Ground-state conditions on ⟨ZZ⟩ for the transverse-field Ising antiferromagnet on a five-coordinated tetragonal net, J = (1, 0.5, 0.4), h = 1

Spins 1/2 with Pauli matrices X, Y, Z sit on an infinite five-coordinated tetragonal net. Its 3D cell has eight sites (A1 to A8), and A6(1,0,0) is A6 shifted by (1,0,0) cells. Each cell's 20 bonds form three symmetry classes:
class 1, J₁ = 1: A1–A6, A1–A6(1,0,0), A2–A5, A2–A5(−1,0,0), A3–A4, A3–A4(0,1,0), A7–A8, A7–A8(0,1,0) (making chains)
class 2, J₂ = 0.5: A1–A8, A1–A8(0,0,−1), A2–A3, A2–A3(0,0,−1), A4–A6, A4–A6(0,0,1), A5–A7, A5–A7(0,0,−1) (making chains)
class 3, J₃ = 0.4: A1–A2, A3–A8(−1,1,0), A4–A7, A5–A6(1,1,0) (making dimers)
H = Σ J ZᵢZⱼ − h Σ Xᵢ counts each bond once, with h = 1. Bound z₁, the mean of ⟨ZZ⟩ over the class-1 bonds, from both sides, for every periodic state that has the least energy per site, e.

Bounds and ranges are rounded outwards (lower ends down, upper ends up). Widths and percentages come from the printed numbers.

Let z₁, z₂, z₃ be the means of ⟨ZZ⟩ over each class and x that of ⟨X⟩ over the sites. Then e = z₁ + 0.5 z₂ + 0.2 z₃ − x. A ground state is stationary, ⟨[H, O]⟩ = 0 for any local O. It is also stable, ⟨P†[H, P]⟩ ≥ 0, as no local operator P can lower its energy (Bratteli–Kishimoto–Robinson). Both conditions are linear in the state, so they survive averaging over symmetries.

Call A1 site 0 and its neighbours A6, A6(1,0,0), A8, A8(0,0,−1), A2 sites 1 to 5. Then
  [H, Z₀]/2i = Y₀
  [H, Y₀]/2i = −Z₀ − X₀Z₁ − X₀Z₂ − 0.5 X₀Z₃ − 0.5 X₀Z₄ − 0.4 X₀Z₅
For P = aZ₀ + ibY₀, stability reads a²(x) + 2ab(1) + b²(x − 2z₁ − z₂ − 0.4 z₃) ≥ 0 for all real a and b. So x > 0 and, since |⟨ZZ⟩| ≤ 1, the determinant gives x² + 3.4 x ≥ 1. That alone proves x ≥ 0.272.
Stationarity of Y₀Z₁, with equivalent strings merged, is
  −x + ⟨Y₀Y₁⟩ − z₁ − ⟨X₀Z₁Z₂⟩ − ⟨X₀Z₁Z₃⟩ − 0.4 ⟨X₀Z₁Z₅⟩ = 0.

Any state bounds e from above. These repeat a unit along the given cell vectors, perhaps with commuting or disjoint gates on top, so that interval arithmetic can evaluate them on the infinite lattice.
optimized unit | repeated by | e ≤
eight unentangled spins | (1,0,0) (0,1,0) (0,0,1) | −1.4923
eight spins with 20 commuting gates exp(−iθSᶻSᶻ), one a bond, in local axes | (1,0,0) (0,1,0) (0,0,1) | −1.4965
one 16-site cluster | (1,0,1) (1,0,−1) (0,1,1) | −1.4951
one 16-site cluster joined by four 4-site gates | (1,0,0) (0,1,1) (0,1,−1) | −1.4964

The matrix ⟨P†Q⟩ over any list of operators is positive semidefinite in every state. A ground state averaged over symmetries keeps its energy, so entries can be equated under translations and 16 point operations, and many vanish or coincide by spin symmetries and time reversal. Optimizing over the remaining entries, or moments, is a semidefinite program, whose dual certificate is verified in interval arithmetic. The list is centred on A1, with 1 included, and reach is the sum of an operator's sites' distances from the centre, in bonds. This positivity uses X, Y, Z to reach 2 (78); H's own bond strings to reach 4 (35); other Pauli strings on bonds to reach 1 (40). Stability uses X, Y, Z to reach 1 (18); bond strings to reach 1 (45). The equations come from those short products O of two listed operators whose commutator needs no new moment. Each row minimizes and maximizes z₁, and also e where no trial energy is assumed.
row | constraints | moments | equations | z₁ | width, of the possible 2 | e | seconds for z₁
1 | positivity, and e at most the unentangled state's | 873 | 0 | −0.915 to −0.576 | 17% | ≥ −1.5286 | 1
2 | positivity, and e at most the best trial state's | 873 | 0 | −0.908 to −0.589 | 16% | ≥ −1.5286 | 0.9
3 | positivity and stationarity, with no trial state | 873 | 17 | −0.906 to 0.932 | 92% | −1.5285 to 1.8503 | 1
4 | row 3, and stability for P on one site | 873 | 17 | −0.857 to −0.014 | 42% | −1.5285 to −1.0158 | 1
5 | row 3, and stability for sums of one-site operators | 873 | 17 | −0.856 to −0.072 | 39% | −1.5285 to −1.1105 | 1
6 | row 5, with bond strings in those sums | 1116 | 56 | −0.846 to −0.173 | 34% | −1.5278 to −1.1969 | 3
7 | row 6 without stationarity | 1116 | 0 | −0.848 to −0.132 | 36% | −1.5286 to −1.1779 | 2
8 | row 6, and e at most the best trial state's | 1116 | 56 | −0.846 to −0.636 | 11% | ≥ −1.5278 | 3
9 | row 8 with longer lists | 3528 | 384 | −0.845 to −0.640 | 10% | ≥ −1.5253 | 48

Row 9 takes H's own bond strings to reach 5 (95) for positivity and X, Y, Z to reach 2 (78) for stability. The trial energy alone (row 2) leaves a window of 0.319, stability and stationarity alone (row 6) leave 0.673, and together (row 8) they leave 0.21. With no wavefunction at all, the conditions prove e ≤ −1.1969, which is weaker than even the unentangled state.

The rows' certificates aren't printed. Row 9 gives the best lower bound on e, and a trial state the best upper one. So −1.5253 ≤ e ≤ −1.4965, which is 0.0042 to 0.0330 below the unentangled state's −1.4923. Diagonalizing 16 sites with periods (1,0,1) (1,0,−1) (0,1,1) gives an uncertified −1.4973.
The result is −0.845 ≤ z₁ ≤ −0.640, from row 9. The unentangled state has −0.852, which is ruled out, and the best trial state has −0.843. Row 8 also bounds other symmetry-averaged means:
mean | proved range
z₂ | −0.840 to −0.207
z₃ | −0.848 to 0.835
x | 0.389 to 0.512
ZZ on A1–A5 (2 steps apart) | −0.839 to 0.793
ZZ on A1–A4 (2 steps apart) | −0.032 to 0.839
ZZ on A1–A2(0,−1,0) (3 steps apart) | −0.875 to 0.853

At other fields, row 6 needs no trial state to give:
h | z₁ | e | width of e's range, relative to its lower end
0.25 | −0.991 to 0.141 | −1.3345 to −0.4595 | 66%
0.5 | −0.963 to 0.028 | −1.3716 to −0.7079 | 48%
0.75 | −0.915 to −0.078 | −1.4355 to −0.9555 | 33%
1.25 | −0.755 to −0.219 | −1.6503 to −1.4345 | 13%
1.5 | −0.644 to −0.230 | −1.8037 to −1.6709 | 7.4%
2 | −0.408 to −0.210 | −2.1925 to −2.1450 | 2.2%